Ground-state energy of soft matter in 3 dimensions with the double-Gaussian potential exp(−r²) − 0.25 exp(−3r²)

Identical classical particles lie in 3 dimensions at mean density 1, with the pair energy v(r) = exp(−r²) − 0.25 exp(−3r²). They may coincide. Bound e₀, the infimum of the energy per particle e over all periodic configurations, with any cell and any number of particles in it.

Bounds are rounded outwards (lower ones down, upper ones up). Unless stated otherwise, gaps come from the printed bounds.

Poisson summation gives, for any smooth and rapidly falling radial h,
e = [ĥ(0) − h(0)]/2 + ½ Σ n (v − h)(r) + ½ Σ m ĥ(k),
where n is the mean number of partners at distance r, m ≥ 0 is the Bragg intensity at |k| > 0 (1 for each reciprocal vector of a lattice), and transforms use exp(−2πik·x). The first term is Cohn and Kumar's bound if h ≤ v and ĥ ≥ 0. Numerically v̂(0) = 5.3004, and v̂ dips to −0.023 at k = 0.80, so h = v isn't allowed. The bcc crystal has its first Bragg shell at 1.122, and putting that at the dip would take (1.122/0.80)³ = 2.8 particles per site.

The best trial crystal from a wider scan, and four of its rivals, with each pair on a site costing v(0) = 0.75. Both v and e use the unrounded r, and e covers all shells, with the tail bounded.
crystal | per site | first three r (n) on other sites | v(r) | e, at most
bcc | 3 | 1.574 (24), 1.817 (18), 2.57 (36) | 0.0839, 0.0368, 0.00136 | 2.11703
fcc | 3 | 1.619 (36), 2.289 (18), 2.804 (72) | 0.0727, 0.00529, 0.000385 | 2.1199
ideal hcp | 3 | 1.619 (36), 2.289 (18), 2.644 (6) | 0.0727, 0.00529, 0.000922 | 2.1201
bcc | 4 | 1.732 (32), 2 (24), 2.828 (48) | 0.0498, 0.0183, 0.000335 | 2.1499
fcc | 4 | 1.782 (48), 2.52 (24), 3.086 (96) | 0.0418, 0.00175, 7.30×10⁻⁵ | 2.1524

A certificate of degree 3. With x = 0.3πr² and y = πk²/0.3, the transform takes x, x², x³ times e⁻ˣ to 1.5 − y, 3.75 − 5y + y², 13.125 − 26.25y + 10.5y² − y³ times 0.3^(−3/2) e⁻ʸ. So
h = (0.7496 + 0.08104x − 0.009376x² − 0.002823x³) e⁻ˣ has
ĥ = 0.3^(−3/2) (0.798948125 + 0.03994375y − 0.0390175y² + 0.002823y³) e⁻ʸ.
Interval arithmetic proves h ≤ v and ĥ ≥ 0. It's nearly tight at r = 0 (v = 0.7500, h = 0.7496), r = 1.76 (v = 0.04513, h = 0.04512) and k = 0.92 (ĥ = 4.6×10⁻⁵). With ĥ(0) = 4.8622 it gives e₀ ≥ 2.056.

Higher degrees, verified in the same way, with the best of five widths. Gaps are relative to the correlation energy, 0.5332, by which the upper bound undercuts the 2.6502 of uncorrelated particles. The shells (uncertified) are the first with a weight over 0.001 in the relaxed optimum, the cheapest n, m ≥ 0 that obey Poisson's formula to that degree. No configuration need have them.
degree | x/πr² | r (n) | k (m) | lower bound | gap | seconds (for that width)
3 | 0.3 | 0 (2.2), 1.762 (55.1) | 0.918 (73.8) | 2.0589 | 11% | 0.04
7 | 0.5 | 0 (2.22), 1.69 (43.7), 2.851 (115) | 0.775 (13.6), 1.303 (34.4) | 2.1066 | 2.0% | 0.07
15 | 0.5 | 0 (2.21), 1.684 (43), 2.763 (81.7) | 0.774 (13.4), 1.27 (25.4) | 2.10752 | 1.8% | 0.1
27 | 0.5 | 0 (2.21), 1.684 (43), 2.759 (79.8) | 0.774 (13.4), 1.269 (24.9) | 2.10756 | 1.8% | 0.2
41 | 0.8 | 0 (2.21), 1.684 (43), 2.758 (79.7) | 0.774 (13.4), 1.269 (24.9) | 2.10756 | 1.8% | 0.2
So 2.10756 ≤ e₀ ≤ 2.11703.

The gap, from unrounded values, shell by shell in the best trial state:
shell | n or m | share of gap
r = 0 | 2 | under 0.1%
r = 1.574 | 24 | 45.4%
r = 1.817 | 18 | 21.7%
k = 0.778 | 12 | 0.5%
k = 1.101 | 6 | 22.0%
k = 1.348 | 24 | 1.8%
Farther shells supply 8.6%.

The last h also proves e₀ ≥ 2.48256ρ − 0.375 at every density ρ. If no two particles are closer than r₀, h ≤ v is only needed beyond it, and degree 41 gives e ≥ 2.10865 for r₀ = 0.05, e ≥ 2.11187 for r₀ = 0.1 and e ≥ 2.12426 for r₀ = 0.2. So no configuration that keeps all particles 0.2 apart can reach e₀.